Replacing the long-range repulsion in a 12-dot piece of the triangular lattice by a short-range lower bound

The dots, with one orbital each, lie on a triangular grid:

 1   2   3
   4   5   6   7
     8   9      10
          11  12

The 19 nearest-neighbour bonds are 1–2–3, 4–5–6–7, 8–9, 11–12, 1–4, 2–4, 2–5, 3–5, 3–6, 4–8, 5–8, 5–9, 6–9, 7–10, 9–11 and 10–12. The Hamiltonian is H = −t Σ hᵢⱼ + U Σ nᵢ↑nᵢ↓ + Σ Vᵢⱼnᵢnⱼ, where hᵢⱼ = Σσ (c†ᵢσ cⱼσ + h.c.) hops along a bond. Here t = 1 and U = 20, so energies are in units of t. The last sum has each pair of dots once. At r spacings apart, Vᵢⱼ is 4/r rounded to 0.01.

E₀ is the lowest energy of this finite extended Hubbard model with three electrons. How much of the repulsion can a short-range model keep, while staying below it as an operator?

Bounds are rounded outwards (lower ones down, upper ones up), and the uniform repulsion W is rounded down. Errors come from the printed numbers.

Up to one-body terms the repulsion is ½Σᵢⱼ Vᵢⱼnᵢnⱼ, with Vᵢᵢ = U. Some of its rows are:
dot 1: 20.00, 4.00, 2.00, 4.00, 2.31, 1.51, 1.11, 2.00, 1.51, 0.92, 1.11, 0.92
dot 2: 4.00, 20.00, 4.00, 4.00, 4.00, 2.31, 1.51, 2.31, 2.00, 1.15, 1.33, 1.11
dot 3: 2.00, 4.00, 20.00, 2.31, 4.00, 4.00, 2.31, 2.00, 2.31, 1.51, 1.51, 1.33
dot 5: 2.31, 4.00, 4.00, 4.00, 20.00, 4.00, 2.00, 4.00, 4.00, 1.51, 2.00, 1.51
dot 6: 1.51, 2.31, 4.00, 2.00, 4.00, 20.00, 4.00, 2.31, 4.00, 2.31, 2.31, 2.00
dot 7: 1.11, 1.51, 2.31, 1.33, 2.00, 4.00, 20.00, 1.51, 2.31, 4.00, 2.00, 2.31

Put xᵢ = nᵢ − ρᵢ, with ρ = (0.28, 0.3, 0.2, 0.3, 0.3, 0.19, 0.11, 0.2, 0.19, 0.41, 0.11, 0.41) rounded from the symmetry-averaged density of H's numerical ground state, so that Σxᵢ = 0; all eigenvalues below are on such neutral vectors. If V − W is positive semidefinite on them, dropping ½x·(V − W)x can only lower the energy. This is Onsager's argument, and it leaves the repulsion W and a one-body potential. The simpler model's ground state, tried in the full H, also gives an upper bound. A uniform on-site W can be as large as V's least eigenvalue, 14.356, whose charge pattern is (0.00, 0.22, −0.28, −0.22, 0.00, 0.49, −0.28, 0.28, −0.49, 0.22, 0.28, −0.22). With W = 14.35, the dropped term's mean in H's numerical ground state is spread over V's eigenvectors as follows.

eigenvalue v | ⟨x²⟩ along it | ½(v − 14.35)⟨x²⟩
14.356 | 0.2106 | 0.001
14.612 | 0.2572 | 0.034
14.948 | 0.2907 | 0.087
15.457 | 0.2275 | 0.126
15.607 | 0.3051 | 0.192
15.688 | 0.1872 | 0.125
17.088 | 0.2037 | 0.279
18.212 | 0.1882 | 0.363
20.731 | 0.1129 | 0.360
20.877 | 0.1373 | 0.448
25.816 | 0.0411 | 0.236

A small semidefinite program then chooses, for each of three ranges, a W that is positive semidefinite on neutral vectors and makes that mean nearly least, and V − W ⪰ 0 is checked exactly after rounding. The table has one entry of each symmetry class where some W isn't 0.

dot or pair | V | W on-site | W up to one bond | W up to two bonds
1 | 20.00 | 16.03 | 17.70 | 19.51
2 | 20.00 | 14.18 | 17.38 | 19.14
3 | 20.00 | 15.42 | 17.01 | 18.41
5 | 20.00 | 14.57 | 16.94 | 18.42
6 | 20.00 | 13.47 | 16.54 | 17.40
7 | 20.00 | 14.08 | 17.11 | 17.64
10 | 20.00 | 15.05 | 17.13 | 18.48
1–2 | 4.00 | 0 | 1.79 | 3.41
2–3 | 4.00 | 0 | 1.65 | 2.85
2–4 | 4.00 | 0 | 1.59 | 3.25
2–5 | 4.00 | 0 | 1.31 | 2.82
3–5 | 4.00 | 0 | 1.25 | 2.52
3–6 | 4.00 | 0 | 1.37 | 1.97
5–6 | 4.00 | 0 | 1.31 | 1.93
6–7 | 4.00 | 0 | 1.39 | 1.70
6–9 | 4.00 | 0 | 1.37 | 1.42
7–10 | 4.00 | 0 | 1.65 | 2.17
10–12 | 4.00 | 0 | 1.32 | 2.58
1–3 | 2.00 | 0 | 0 | 1.07
1–5 | 2.31 | 0 | 0 | 1.31
2–6 | 2.31 | 0 | 0 | 0.61
2–8 | 2.31 | 0 | 0 | 1.28
2–9 | 2.00 | 0 | 0 | 0.33
3–7 | 2.31 | 0 | 0 | 0.50
3–8 | 2.00 | 0 | 0 | 0.77
3–9 | 2.31 | 0 | 0 | 0.35
5–7 | 2.00 | 0 | 0 | 0.23
6–10 | 2.31 | 0 | 0 | 0.28
6–11 | 2.31 | 0 | 0 | 0.07
7–12 | 2.31 | 0 | 0 | 0.61

Each interacting model's energy is certified by Cholesky factorization in every spin sector, in about 0.04 s. The best determinant found gives −1.710, which is 0.678 above the last row's upper bound. Errors are measured from that bound, as shares of this correlation energy.

W | largest eigenvalue of V − W | dropped term's mean in H's state | Σ⟨nᵢ↑nᵢ↓⟩ in the simpler model | E₀ ≥ | E₀ ≤ | lower bound's error
none (Hartree) | 25.82 | 17.759 | 0.37 | −24.525 | 7.717 | 3265%
uniform on-site | 11.47 | 2.251 | 0.02 | −4.901 | −2.026 | 371%
on-site | 11.12 | 1.911 | 0.02 | −4.640 | −1.903 | 332%
up to one bond | 5.14 | 0.490 | 0.01 | −2.904 | −2.359 | 76%
up to two bonds | 0.81 | 0.104 | 0.01 | −2.495 | −2.386 | 16%
all of V | 0.00 | 0.000 | 0.01 | −2.389 | −2.388 | –

Cutting V off in the fluctuations x, while keeping the one-body potential, isn't safe. Taking U alone or U and the bonds' Vᵢⱼ as W leaves least eigenvalues of −5.64 and −6.00 in V − W, and gives energies of about 1.339 and −1.996, both above E₀.